A particle in a polyomino of 15 squares

· A B · ·
C D E · ·
· F G · H
I J K L M
N · · O ·

A to O are unit squares. Bound the lowest eigenvalue λ of the continuum −∇² in the lettered region, with ψ = 0 on its walls. How much does λ rise when one square is removed?

Bounds, including those on each rise, are rounded outwards (lower ones down, upper ones up). Gaps and rises come from the printed bounds.

Enlarging the region lowers λ, so the enclosing 5×5 box gives λ ≥ π²(1/25 + 1/25) ≥ 0.7895. Rounding it into a disc of the same area 15 also lowers it (Faber–Krahn), so λ ≥ 2.4048²π/15 ≥ 1.211. Along a wall-to-wall chord of length ℓ, the kinetic energy is at least π²/ℓ² per unit probability. Summed over the axis-parallel chords through a point, 1/ℓ² is 1/25 + 1/16 = 41/400 in J and K; 1/16 + 1/9 = 25/144 in D and E; 1/25 + 1/4 = 29/100 in I, L and M; 1/16 + 1/4 = 5/16 in A, B, F and G; 1/9 + 1 = 10/9 in C; 1/4 + 1 = 5/4 in H, N and O. So λ ≥ 41π²/400 ≥ 1.011.

The inscribed 2×4 rectangle ABDEFGJK gives λ ≤ 5π²/16 ≤ 3.085. A better trial state mixes the normalized ground states of three rectangles, each extended by zero: u₁ on ABDEFGJK (2×4, level 3.085), u₂ on IJKLM (5×1, level 10.27) and u₃ on CDE (3×1, level 10.97). Where they overlap, (∫uᵢuⱼ, ∫∇uᵢ·∇uⱼ) is (0.177, 0.180) for u₁u₂; (0.469, 0.805) for u₁u₃. These are rounded to the safe side, and ψ = 20u₁ + u₂ + 2u₃ has ∫ψ² ≥ 449.6 and ∫|∇ψ|² ≤ 1359.75, so λ ≤ 3.025.

Hersch's method gives each shared edge its own number p, and adds p∫ψ² over that edge to the energy on one side and −p∫ψ² on the other, which changes nothing in total. Each square then separates into intervals with these Robin coefficients at their ends (∞ at walls), and λ is at least the lowest square's level. The table gives each interval's two coefficients and its ground state, with rounded constants and coordinates measured within the square, and adds up the exact levels, each rounded down.

square | x ends: ground state | y ends: ground state | level ≥
A | (∞, 0.3): sin(1.74x) | (−1.1, ∞): sinh(0.553(1−y)) | 3.032 − 0.307 = 2.725
B | (−0.3, ∞): sin(1.35(1−x)) | (−0.7, ∞): sin(0.921(1−y)) | 1.829 + 0.847 = 2.676
C | (∞, −2.7): sinh(2.67x) | (∞, ∞): sin(πy) | −7.153 + 9.869 = 2.716
D | (2.7, 0.1): sin(1.23x + 0.43) | (0.3, 1.1): cos(1.07y − 0.27) | 1.502 + 1.148 = 2.650
E | (−0.1, ∞): sin(1.50(1−x)) | (−0.1, 0.7): cos(0.663y + 0.15) | 2.263 + 0.439 = 2.702
F | (∞, 0.1): sin(1.63x) | (0.4, −0.3): sinh(0.139y + 0.36) | 2.663 − 0.020 = 2.643
G | (−0.1, ∞): sin(1.50(1−x)) | (0.4, 0.1): cos(0.679y − 0.53) | 2.263 + 0.460 = 2.723
H | (∞, ∞): sin(πx) | (−2.7, ∞): sinh(2.67(1−y)) | 9.869 − 7.153 = 2.716
I | (∞, −1.8): sinh(1.68x) | (2.7, ∞): sin(2.41(1−y)) | −2.819 + 5.819 = 3.000
J | (1.8, 0): cos(1.04(1−x)) | (∞, −0.4): sin(1.26y) | 1.091 + 1.598 = 2.689
K | (0, 1.7): cos(1.03x) | (∞, −0.4): sin(1.26y) | 1.055 + 1.598 = 2.653
L | (−1.7, 1.8): sinh(1.70(1−x) + 1.8) | (2.7, ∞): sin(2.41(1−y)) | −2.879 + 5.819 = 2.940
M | (−1.8, ∞): sinh(1.68(1−x)) | (∞, 2.7): sin(2.41y) | −2.819 + 5.819 = 3.000
N | (∞, ∞): sin(πx) | (∞, −2.7): sinh(2.67y) | 9.869 − 7.153 = 2.716
O | (∞, ∞): sin(πx) | (∞, −2.7): sinh(2.67y) | 9.869 − 7.153 = 2.716

Hence λ ≥ 2.643, set by F. Subdividing tightens this. Each row below uses the optimal p on its grid for the lower bound, and Rayleigh–Ritz with piecewise biquadratic functions for the upper one. Graded parts grow as 1:3:5:… from both ends.

parts per side | numbers p | functions | lower | upper | gap/upper | time
1 | 17 | 35 | 2.683 | 2.878 | 6.8% | 6 ms
2 equal | 94 | 189 | 2.741 | 2.848 | 3.8% | 20 ms
4 equal | 428 | 857 | 2.787 | 2.838 | 1.8% | 50 ms
8 equal | 1816 | 3633 | 2.811 | 2.835 | 0.85% | 0.1 s
8 graded | 1816 | 3633 | 2.821 | 2.833 | 0.42% | 0.2 s
16 graded | 7472 | 14945 | 2.8288 | 2.8319 | 0.11% | 0.9 s

The certificate's 2.643 closes 88% of the gap between Faber–Krahn's 1.211 and the upper bound 2.8319.

Removing a square can only raise λ. The same method encloses the new level, here for seven of the squares, favouring the well-occupied ones, beside the (uncertified) probability that each held before. Rises are measured from [2.8288, 2.8319].

removed | probability | lower | upper | rise
B | 4.1% | 3.225 | 3.233 | 13% to 15%
D, which cuts off C | 24% | 4.271 | 4.284 | 50% to 52%
E | 18% | 4.251 | 4.265 | 50% to 51%
F | 20% | 4.481 | 4.490 | 58% to 59%
G | 18% | 4.319 | 4.331 | 52% to 54%
K, which cuts off HLMO | 5.0% | 3.208 | 3.215 | 13% to 14%
L, which cuts off O and HM | 0.2% | 2.858 | 2.863 | 0.92% to 1.3%